A strict-correlation bound on the ground state of three electrons hopping on 10 sites of a kagome lattice

A finite lattice model has three spin-polarized electrons, at most one per site. Along two unit vectors at 60°, the sites are A (2,0), B (4,0), C (0,1), D (1,1), E (2,1), F (3,1), G (4,1), H (0,2), J (2,2), K (1,3):

     A   B
  C D E F G
   H   J
      K

The Coulomb pair energy 60/r is rounded to w = 60, 35, 30, 23, 20, 17, 17, 15 at squared distances r² = 1, 3, 4, 7, 9, 12, 13, 16. A trap 6r² around E gives the rounded site energies v = A 6, B 18, C 24, D 6, E 0, F 6, G 24, H 18, J 6, K 18. With n_i counting the particles on site i, the Hamiltonian is Ĥ = T + Σ v_i n_i + W, where W is the total repulsion and T hops with amplitude −t = −15 along the bonds AD, AE, BF, BG, CD, CH, DE, DH, EF, EJ, FG, FJ, JK. E₀ is its lowest eigenvalue.

Bounds are rounded outwards (lower ones down, upper ones up). Gaps come from the printed numbers.

The pair energies are
   B  C  D  E  F  G  H  J  K
A 30 35 60 60 35 23 30 30 23
B    17 23 35 60 60 17 30 20
C       60 30 20 15 60 23 23
D          60 30 20 60 35 30
E             60 30 35 60 35
F                60 23 60 30
G                   17 35 23
H                      30 35
J                         60

Upper bounds. Without hopping, a best configuration (list of occupied sites) is ABK, with repulsion 30 + 23 + 20 = 73 and site energy 42, so E₀ ≤ 115. A trial vector from diagonalizing 120 states gives E₀ ≤ 34.01, with ⟨n⟩ = A 0.16, B 0.43, C 0.27, D 0.36, E 0.25, F 0.27, G 0.34, H 0.27, J 0.38, K 0.27. Gaps are relative to the 80.99 that hopping gains.

Lower bounds. For any potential u, Ĥ = (T + Σ (v_i + u_i) n_i) + (W − Σ u_i n_i). The first part describes free fermions, and is at least the sum of its lowest filled levels, which are rounded down here. The second is classical, and is at least its minimum over the 120 configurations.
1. Take u = 0. The filled levels sum to −38.68 − 20.58 − 4.08 = −63.34. The classical minimum is 60, at BCK. So E₀ ≥ −3.34 (gap 46%).
2. Take u = −v, which leaves bare hopping. The filled levels sum to −44.77 − 32.86 − 19.02 = −96.65. The classical minimum is 73 + 42 = 115, at ABK (tied with BDK). So E₀ ≥ 18.35 (gap 19%).
3. Take the mean field of the trial occupations, Σ_{j≠i} w_ij ⟨n_j⟩, rounded and shifted: u = (18, 0, 0, 19, 38, 36, 5, 8, 20, 2). The filled levels sum to −15.15 − 5.80 + 5.46 = −15.49. The classical minimum is 88 − 62 = 26, at AFH. So E₀ ≥ 10.51 (gap 29%).
4. Maximize over u, which is Kohn–Sham theory with the strictly correlated functional, and round: u = (16, 12, 0, 18, 31, 29, 8, 7, 22, 7). The filled levels sum to −17.04 − 4.64 + 9.32 = −12.36. The classical minimum is 88 − 52 = 36, at AFH (tied with AFK, BCJ, BDJ, BDK, BHJ, CEG, DFK and EGH). So E₀ ≥ 23.64 (gap 13%).

Before u is rounded, mixtures of the free ground states and of the classical minima share one density, A 0.26, B 0.35, C 0.32, D 0.38, E 0.32, F 0.33, G 0.32, H 0.30, J 0.30, K 0.12 (uncertified). The determinant of the filled levels is itself a trial state, with energy at most 37.2. The gap of 10.37 has two sources: the trial vector lies 2.09 above step 4's sum of levels and 8.28 above its classical minimum. Eight of the vector's likeliest configurations are
configuration | repulsion W | Σu | W − Σu above its minimum | probability
BDJ | 23 + 30 + 35 = 88 | 52 | 0 | 0.069
DGJ | 20 + 35 + 35 = 90 | 48 | 6 | 0.050
BCJ | 17 + 30 + 23 = 70 | 34 | 0 | 0.045
BHJ | 17 + 30 + 30 = 77 | 41 | 0 | 0.043
BDK | 23 + 20 + 30 = 73 | 37 | 0 | 0.042
BEH | 35 + 17 + 35 = 87 | 50 | 1 | 0.034
DFK | 30 + 30 + 30 = 90 | 54 | 0 | 0.033
BCE | 17 + 35 + 30 = 82 | 43 | 3 | 0.032

Changing the hopping, with u optimized anew and each gap relative to that hopping's gain:
t | E₀ ≥, with u = 0 | E₀ ≥, best u | E₀ ≤ | gap
1 | 69.8 | 111.50 | 112.86 | 64%
3 | 64.1 | 99.85 | 104.62 | 46%
10 | 27.3 | 55.60 | 64.99 | 19%
15 | −3.4 | 23.64 | 34.01 | 13%
30 | −98.5 | −72.43 | −61.25 | 6.3%
100 | −548.3 | −522.31 | −511.16 | 1.8%